Consistent marginals for the spin-(½, 1) XX chain with single-ion anisotropy and a field along z

Each cell n ∈ ℤ has spins aₙ and bₙ of lengths ½ and 1 (ħ = 1), and

H = Σₙ [aˣₙbˣₙ + aʸₙbʸₙ + bˣₙaˣₙ₊₁ + bʸₙaʸₙ₊₁ − 0.5 (bᶻₙ)² − 0.75 (aᶻₙ + bᶻₙ)].

Bound the ground-state energy per cell, e, by requiring a cluster's density matrix to look translation invariant.

Gaps and percentages come from the printed, rounded numbers, unless stated otherwise.

On the consecutive sites a₁, b₁, a₂, b₂ (written a₁…b₂), sharing each term equally among its copies gives

K = (1/2) (aˣ₁bˣ₁ + aʸ₁bʸ₁ + aˣ₂bˣ₂ + aʸ₂bʸ₂) + bˣ₁aˣ₂ + bʸ₁aʸ₂ − (1/4) [(bᶻ₁)² + (bᶻ₂)²] − (3/8) (aᶻ₁ + aᶻ₂ + bᶻ₁ + bᶻ₂),

whose translates add up to H. The lowest sectors of K begin at −1.898 for total Sᶻ = 1 (8 states), −1.988 for 2 (4) and −1.625 for 3 (1). The lowest is a root of 64λ⁴ + 288λ³ + 436λ² + 252λ + 41. So e ≥ −1.988 (bounds are verified and rounded outwards). Averaged over translations, the true state has the same reduced density matrix (marginal) on a₁b₁ and a₂b₂, and minimizing ⟨K⟩ under that condition raises the bound to −1.844. To see what matters, each row below requires one more operator to have the same mean on all its copies in the cluster. Each was picked for its gain and simplicity, from up to 13 tried at that step.

operator | copies' means in the previous optimal density matrix | e ≥ | part of the full gain so far | lost if only this row is dropped (from unrounded values)
(bᶻₙ)² | 0.64, 0.94 | −1.926 | 43% | 2%
aᶻₙ | 0.44, −0.02 | −1.851 | 95% | 57%
bᶻₙ | 0.63, 0.73 | −1.844 | 100% | 5%

The multipliers of these conditions add terms that cancel between translates. Rounded, they give the certificate

K′ = 0.5 (aˣ₁bˣ₁ + aʸ₁bʸ₁) + 0.5 (aˣ₂bˣ₂ + aʸ₂bʸ₂) + bˣ₁aˣ₂ + bʸ₁aʸ₂ − 0.4 (bᶻ₁)² − 0.1 (bᶻ₂)² − 0.1 aᶻ₁ − 0.65 aᶻ₂ − 0.6 bᶻ₁ − 0.15 bᶻ₂.

On |½, 1, ½, 0⟩, |½, 1, −½, 1⟩, |½, 0, ½, 1⟩, |−½, 1, ½, 1⟩ the matrix is [[−1.375, 0.25√2, 0, 0], [0.25√2, −0.975, 0.5√2, 0], [0, 0.5√2, −0.625, 0.25√2], [0, 0, 0.25√2, −1.525]]. The lowest sectors of K′ begin at −1.691 for total Sᶻ = 0, −1.837 for 1 and −1.845 for 2. So e ≥ −1.845. The last row's −1.844 uses the multipliers before rounding, in a separate certificate.

On b₁…b₃, equal shares give −1.8795, and equal marginals on b₁a₂b₂ and b₂a₃b₃ give −1.8215.

operator | copies' means in the previous optimal density matrix | e ≥ | part of the full gain so far | lost if only this row is dropped (from unrounded values)
bᶻₙ | 0.78, 0.38, 0.78 | −1.8495 | 52% | 86%
aˣₙbˣₙ + aʸₙbʸₙ | −0.44, −0.56 | −1.8349 | 77% | 22%
bˣₙaˣₙ₊₁ + bʸₙaʸₙ₊₁ | −0.51, −0.38 | −1.8221 | 99% | 22%

Rounded, the multipliers of these conditions give

K″ = 0.68 (aˣ₂bˣ₂ + aʸ₂bʸ₂) + 0.32 (aˣ₃bˣ₃ + aʸ₃bʸ₃) + 0.32 (bˣ₁aˣ₂ + bʸ₁aʸ₂) + 0.68 (bˣ₂aˣ₃ + bʸ₂aʸ₃) − 0.16 (bᶻ₁)² − 0.18 (bᶻ₂)² − 0.16 (bᶻ₃)² − 0.375 aᶻ₂ − 0.375 aᶻ₃ − 0.04 bᶻ₁ − 0.67 bᶻ₂ − 0.04 bᶻ₃.

The lowest sectors of K″ begin at −1.815 for total Sᶻ = 1, −1.82242 for 2 and −1.821 for 3. So e ≥ −1.8225. The last row's −1.8221 uses the multipliers before rounding, and the full −1.8215 uses all the conditions, in separate certificates.

Matrix-product states of bond dimension χ give e ≤ −1.790 (χ = 2), −1.795 (χ = 4) and −1.796 (χ = 8 to 32). The best product state found has −1.7212, so the correlation energy is about 0.0748. The table's three lower bounds impose no condition, equal means for the terms of H, and equal marginals. The gap from the third to −1.796 is given relative to the correlation energy.

best cluster tried of each length | states | no condition | terms of H | marginals | gap | time
a₁b₁a₂ | 12 | −1.905 | −1.905 | −1.905 | 146% | 0.3 s
a₁…b₂ | 36 | −1.988 | −1.844 | −1.844 | 64% | 0.05 s
b₁…b₃ | 108 | −1.8795 | −1.8215 | −1.8215 | 34% | 0.08 s
a₁…b₃ | 216 | −1.901 | −1.8214 | −1.8214 | 34% | 0.1 s
a₁…a₄ | 432 | −1.840 | −1.812 | −1.812 | 21% | 0.3 s

Hence −1.812 ≤ e ≤ −1.796. The lower bound comes from the marginals on a₁…a₄, by a separate certificate that is not printed. On a₁…a₄, operators outside H add nothing to the digits of −1.812.

uncertified mean | optimum on 4 spins | on 7 | trial state
aˣₙbˣₙ + aʸₙbʸₙ | −0.361 | −0.378 | −0.385
bˣₙaˣₙ₊₁ + bʸₙaʸₙ₊₁ | −0.365 | −0.378 | −0.385
(bᶻₙ)² | 0.782 | 0.763 | 0.758
aᶻₙ | 0.190 | 0.162 | 0.141
bᶻₙ | 0.777 | 0.738 | 0.721

The optimum has entropy 0.35 bits on a₁…b₂ but 1.08 on a₁b₁, a drop that no translation-invariant state can have. On a₁…a₄ the drop is 0.76 bits.

With coefficient g on O = aᶻₙ + bᶻₙ, equal marginals within a₁…a₄ and freshly optimized trial states with χ ≤ 16 give:

g | e ≥ | e ≤ | product state | gap | ⟨O⟩ at the optimum | in the trial state
−0.375 | −1.562 | −1.549 | −1.403 | 8.9% | 0.502 | 0.500
−0.75 | −1.812 | −1.796 | −1.7212 | 21% | 0.899 | 0.862
−1.125 | −2.2046 | −2.1955 | −2.1894 | 149% | 1.221 | 1.300
−1.5 | −2.750001 | −2.749999 | −2.750000 | too little correlation energy | 1.500 | 1.500
−2.25 | −3.875001 | −3.874999 | −3.875000 | too little correlation energy | 1.500 | 1.500